Error bounds on the dipole moment μ_z of 1,2-benzisoxazole

1,2-Benzisoxazole, C₇H₅NO, has the SMILES c1ccc2oncc2c1, whose order numbers its heavy atoms. It is held planar, with these (y, z) in Å: C1 (−0.49, −1.73), C2 (0.92, −1.65), C3 (1.59, −0.43), C4 (0.78, 0.71), O5 (1.19, 2.00), N6 (0.05, 2.83), C7 (−0.99, 2.04), C8 (−0.62, 0.65), C9 (−1.28, −0.59). Hydrogens lie on the outer bisectors, with C–H = 1.09 Å. Ĥ is the Coulomb Hamiltonian of 8 of its 10 valence π electrons (54 electrons in all are frozen) in 8 orbitals: π₂² π₃² π₄² π₅² of Hartree–Fock (RHF) in 6-31G, and the 4 virtual π combinations closest to the STO-3G space. Its rounded integrals define a finite-basis problem, not the continuum one. Energies are in mEh, with totals counted from E(RHF) = −397.068 Eh. The Fock levels are π₂ −510 (19% each on C1 and C9), π₃ −454 (35% on C7), π₄ −348, π₅ −343 (26% on C3), π₆ 147 (23% on N6), π₇ 216 (32% on C4), π₈ 279 (31% on C7) and π₉ 442 (20% on C8). Percentages are uncertified weights of orbitals on atoms and, below, of vectors in excitations i → a of the RHF determinant (only the largest are listed).

ψ is the lowest of 1764 ¹A′ states (in Cs), and A is the dipole moment μ_z, Σqz over all charges q, about the centre of nuclear charge (in D). Operators are projected on these states. Atomic orbitals are the valence STO-3G functions, projected on all valence π orbitals, inactive ones included, and Löwdin-orthogonalized. Enclose ⟨A⟩ in ψ from the means E, a and standard deviations σ, Δ of Ĥ, A in trial states φ: configuration interaction with at most a given number of unpaired electrons, the seniority. A sharp floor under the second level may be used. Bounds are rounded outwards. Widths are taken from the printed bounds; other table entries, intermediate steps and diagnostics use unrounded values.

As an exception, ratios quoted in the text come from the printed numbers. Bounds on sin θ and the margin after ± are rounded up, and the worst-case cos θ down.

The one-electron matrix of A has the rounded eigenvalues −10.9, −7.8, −2.8, −1.2, 3.9, 4.8, 9.9, 10.3, and the frozen electrons add −8.3. Filling the unrounded ones from either end with 4 pairs gives A₋ = −54 ≤ A ≤ A₊ = 50. Shell by shell, RHF gives −8.349 (frozen electrons) + 2×3.351 (π₂) − 2×5.852 (π₃) + 2×1.318 (π₄) + 2×3.420 (π₅) ≈ −3.87. The determinant's Δ² = 2×4.43² (π₄ → π₆) + 2×3.38² (π₅ → π₇) + 2×1.24² (π₅ → π₈) + 2×0.727² (π₄ → π₇) + 2×0.702² (π₅ → π₆) + … ≈ 8.37², and its σ² = 264² is 7.8% π₄ π₅ → π₆ π₇, 6.9% π₃ π₄ → π₆ π₈ and 6.3% π₅² → π₇². The second ¹A′ level (33% π₅ → π₆), rounded down, is β = 139. A verified Cholesky factorization of Ĥ − β plus a rank-one term proves that only ψ lies below it (this step needs the whole matrix, and is not timed below).

Write ψ = φ cos θ + χ sin θ, with χ ⊥ φ. Any admixture of levels above β adds to the spread of φ's energy, so (Temple, Eckart) tan θ ≤ σ/(β − E), which for seniority 4 is 45.92/(139 + 89.3): at worst, sin θ = 0.1972 and cos θ = 0.9803. If B ⪰ 0 has mean b in φ, Cauchy–Schwarz gives ⟨B⟩ ≥ ⟨ψ|B|φ⟩²/b ≥ (b cos θ − Δ sin θ)²/b for a positive bracket (Weinhold). Here a = −3.7 and Δ = 6.901. For B = A + 54 the bracket is 50.3×0.9803 − 6.901×0.1972 = 47.9, so ⟨A⟩ ≥ −54 + 47.9²/50.3 ≈ −8.4. For B = 50 − A the bracket is 53.7×0.9803 − 6.901×0.1972 = 51.3, so ⟨A⟩ ≤ 50 − 51.3²/53.7 ≈ 1.0. Without Δ, the bound a ± (A₊ − A₋) sin θ = −3.7 ± 20.6 is 4.4 times as wide.

The same steps for each trial state, with the milliseconds taken to find it, give:
φ | dimension | ms | E | σ | a | Δ | sin θ ≤ | lower | upper
RHF | 1 | <0.1 | 0.0 | 264 | −3.9 | 8.37 | 0.885 | −49 | 45
seniority 0 | 70 | 0.3 | −26.8 | 232 | −3.9 | 8.17 | 0.814 | −44 | 39
seniority 2 | 630 | 19 | −39.8 | 210 | −3.7 | 8.02 | 0.762 | −41 | 35
seniority 4 | 1470 | 250 | −89.3 | 45.9 | −3.7 | 6.90 | 0.198 | −8.4 | 1.0
seniority 6 | 1750 | 410 | −90.2 | 25.8 | −3.7 | 6.86 | 0.112 | −5.9 | −1.5

Every interval contains the RHF value, −3.87, so the direction of the correlation shift is not decided. ⟨A⟩ is negative, as seniority 6 is the first to prove. The width at seniority 6 is 30 times 0.145, the distance from RHF's −3.873 to the uncertified true −3.728.

Diagonalization (uncertified) gives E₀ = −90.50 and ⟨A⟩ = −3.73, and locates the slack. For some of the trial states, the table compares the bound on sin θ that an exact E₀ would allow with the true value, and then shows what the error χ is made of and how much it changes ⟨A⟩:
φ | E − E₀ | Eckart's √((E − E₀)/(β − E₀)) | true sin θ | χ | cosine of χ and (A − a)φ | linear term, sin 2θ ⟨χ, Aφ⟩ | ⟨A⟩ − a
seniority 4 | 1.2 | 0.073 | 0.028 | 61% quadruples | 0.015 | 0.0058 | 0.0057
seniority 6 | 0.33 | 0.038 | 0.013 | 96% quadruples | 0.0081 | 0.0015 | 0.0016

At seniority 6, the bound on sin θ is 8.6 times the truth: it allows for an error only 230 above E₀, while the root-mean-square excitation is 1940. For seniority 6, (A − a)φ is 89% singles and χ mainly quadruples, and taking the two as parallel overstates the linear term 120-fold.

With seniority 6's sin θ ≤ 0.112, other observables are bounded too:
observable | range | RHF | a | Δ | lower | upper
C1–C2 π bond order, ½(u†v + v†u) summed over spin, for their atomic p_x orbitals u and v | [−1, 1] | 0.61 | 0.57 | 0.479 | 0.44 | 0.68
spatial extent, Σr² over the 8 active electrons, about the centre of nuclear charge (in a₀²) | [79.4, 161.7] | 125.9 | 125.4 | 9.05 | 122.8 | 127.9